Where are the electrons of U¹³⁺?

The uranium ion U¹³⁺ has 79 electrons and a fixed nucleus, with H = Σᵢ(−½∇ᵢ² − 92/rᵢ) + W (continuum, nonrelativistic, atomic units), where W sums 1/rᵢⱼ over 3081 pairs. Let n count the electrons within R of the nucleus. Bound ⟨n⟩ in an exact ground state, of energy E, for R = 0.022, 0.074, 0.2, 0.56 and 1.4 bohr.

Bounds are rounded outwards (lower ones down, upper ones up). The gap and percentages come from the printed numbers.

The Hartree–Fock determinant [Xe] 4f¹⁴ 5d¹⁰ 6s ²S gives E ≤ −25623. So for any number t, a lower bound L on H + tn gives, in the ground state, t⟨n⟩ ≥ L − E ≥ L + 25623. Smearing the 79 electrons to Gaussians of width s lowers their repulsion, and their difference from a screening charge (charges q shaped like exp(−r²/a²)) has a positive Coulomb energy. Dropping that square gives Onsager's inequality W ≥ Σᵢu(rᵢ) − D, with u(r) = maxₛ[Σq erf(r/√(a² + s²))/r − 1/(√(2π)s)] and D = ΣΣqq′/√(π(a² + a′²)). That leaves independent electrons, whose lowest levels we add up. At t = 0, (q, a) = (3.4, 0.022), (13.9, 0.079), (33.8, 0.24), (27.5, 0.63) gives D ≤ 9252.15 (the unrounded sum of self-energies near 210, 976, 1899, 479 and cross terms near 650, 538, 167, 2098, 679, 1556). At a few radii, with one term for each Gaussian and the smeared electron's self-energy last, adding the terms as rounded:

r | best s | u(r) | screened charge 92 − ru
0.01 | 0.012 | 145 + 195 + 159 + 49 − 33 = 515 | 86.9
0.03 | 0.017 | 99 + 186 + 158 + 49 − 23 = 469 | 77.9
0.1 | 0.036 | 34.0 + 124.6 + 148.7 + 48.8 − 11.1 = 345.0 | 57.5
0.3 | 0.084 | 11.3 + 46.3 + 101.9 + 45.4 − 4.7 = 200.2 | 31.9
1 | 0.31 | 3.40 + 13.90 + 33.79 + 26.29 − 1.29 = 76.09 | 15.9
3 | 1.2 | 1.13 + 4.63 + 11.26 + 9.15 − 0.33 = 25.84 | 14.5

Lower bounds on the filled levels of −½∇² − 92/r + u are 1s² −3731.87, 2s² −659.43, 2p⁶ −640.24, 3s² −174.29, 3p⁶ −164.47, 3d¹⁰ −145.59, 4s² −50.89, 4p⁶ −46.25, 4d¹⁰ −37.45, 4f¹⁴ −25.24, 5s² −17.48, 5p⁶ −15.61, 5d¹⁰ −12.25, 6s −8.26, so E ≥ −16781.86 − 9252.15 ≥ −26035. That gap, 412 or 1.6% of the upper bound's size, gets divided by t, so t can't be small, while a large t distorts the atom.

The term tn is a barrier of radius R for t > 0, which bounds the count from below, and a well for t < 0, which bounds it from above. The screening is refitted each time. The table has the best t tried from a round series, and, if that gives information, a smaller and a larger one.

R | t | L | count
0.022 | 1000 | −24119 | ≥ 1.5
0.022 | 2000 | −22436 | ≥ 1.5
0.022 | 5000 | −19210 | ≥ 1.2
0.022 | −700 | −27523 | ≤ 2.8
0.022 | −1500 | −29397 | ≤ 2.6
0.022 | −3000 | −33601 | ≤ 2.7
0.074 | 150 | −24590 | ≥ 6.8
0.074 | 300 | −23268 | ≥ 7.8
0.074 | 700 | −20470 | ≥ 7.3
0.074 | −150 | −27613 | ≤ 13.3
0.074 | −300 | −29345 | ≤ 12.5
0.074 | −700 | −34857 | ≤ 13.2
0.2 | 70 | −24118 | ≥ 21.5
0.2 | 150 | −22186 | ≥ 22.9
0.2 | 300 | −19719 | ≥ 19.6
0.2 | −50 | −27541 | ≤ 38.4
0.2 | −100 | −29208 | ≤ 35.9
0.2 | −200 | −33048 | ≤ 37.2
0.56 | 20 | −24856 | ≥ 38.3
0.56 | 50 | −23332 | ≥ 45.8
0.56 | 100 | −21505 | ≥ 41.1
0.56 | −30 | −27945 | ≤ 77.4
0.56 | −70 | −30825 | ≤ 74.4
0.56 | −150 | −37014 | ≤ 76.0
1.4 | 20 | −24598 | ≥ 51.2
1.4 | 50 | −22842 | ≥ 55.6
1.4 | 100 | −20630 | ≥ 49.9
1.4 | −700 | −81327 | ≤ 79.6 (no information)

For the barrier of height 50 and radius 0.56, (q, a) = (2.9, 0.02), (10.8, 0.068), (20.3, 0.17), (44.8, 0.71) gives D ≤ 7562.12 and, per electron, the lower bounds 1s² −3718.07, 2s² −646.48, 2p⁶ −627.40, 3s² −157.99, 3p⁶ −148.59, 3d¹⁰ −130.74, 4s² −27.86, 4p⁶ −24.11, 4d¹⁰ −17.74, 5s² −16.70, 5p⁶ −14.52, 4f¹⁴ −10.99, 5d¹⁰ −10.10, 6s −7.90, so H + tn ≥ −15769.48 − 7562.12 ≥ −23332. Hence ⟨n⟩ ≥ (−23332 + 25623)/50 ≥ 45.8. Keeping the screening of t = 0 would give only 37.7.

For the well of depth 70 and radius 0.56, (q, a) = (1.5, 0.015), (4.8, 0.04), (14.8, 0.1), (57.9, 0.32) gives D ≤ 10687.54 and, per electron, the lower bounds 1s² −3774.01, 2s² −704.46, 2p⁶ −684.99, 3s² −221.25, 3p⁶ −211.27, 3d¹⁰ −192.11, 4s² −101.41, 4p⁶ −96.62, 4d¹⁰ −87.50, 4f¹⁴ −74.68, 5s² −41.82, 5p⁶ −39.67, 5g¹¹ −37.64, so H + tn ≥ −20136.86 − 10687.54 ≥ −30825. Hence ⟨n⟩ ≤ (−30825 + 25623)/(−70) ≤ 74.4. Keeping the screening of t = 0 would give only 75.9.

Taking the best rows, and that the count lies between 0 and 79:

R | subshells with ⟨r⟩ < R | determinant's count | certified count | enclosed charge 92 − ⟨n⟩
0.022 | 1s | 2.0 | 1.5 to 2.6 | 89.4 to 90.5
0.074 | 1s 2s 2p | 10.0 | 7.8 to 12.5 | 79.5 to 84.2
0.2 | 1s 2s 2p 3s 3p 3d | 28.5 | 22.9 to 35.9 | 56.1 to 69.1
0.56 | 1s 2s 2p 3s 3p 3d 4s 4p 4d 4f | 60.1 | 45.8 to 74.4 | 17.6 to 46.2
1.4 | 1s 2s 2p 3s 3p 3d 4s 4p 4d 4f 5s 5p 5d | 78.0 | 55.6 to 79.0 | 13.0 to 36.4

The intervals span 55%, 47%, 46%, 48% and 30% of the determinant's counts. On average at most 23.4 electrons lie beyond 1.4 bohr.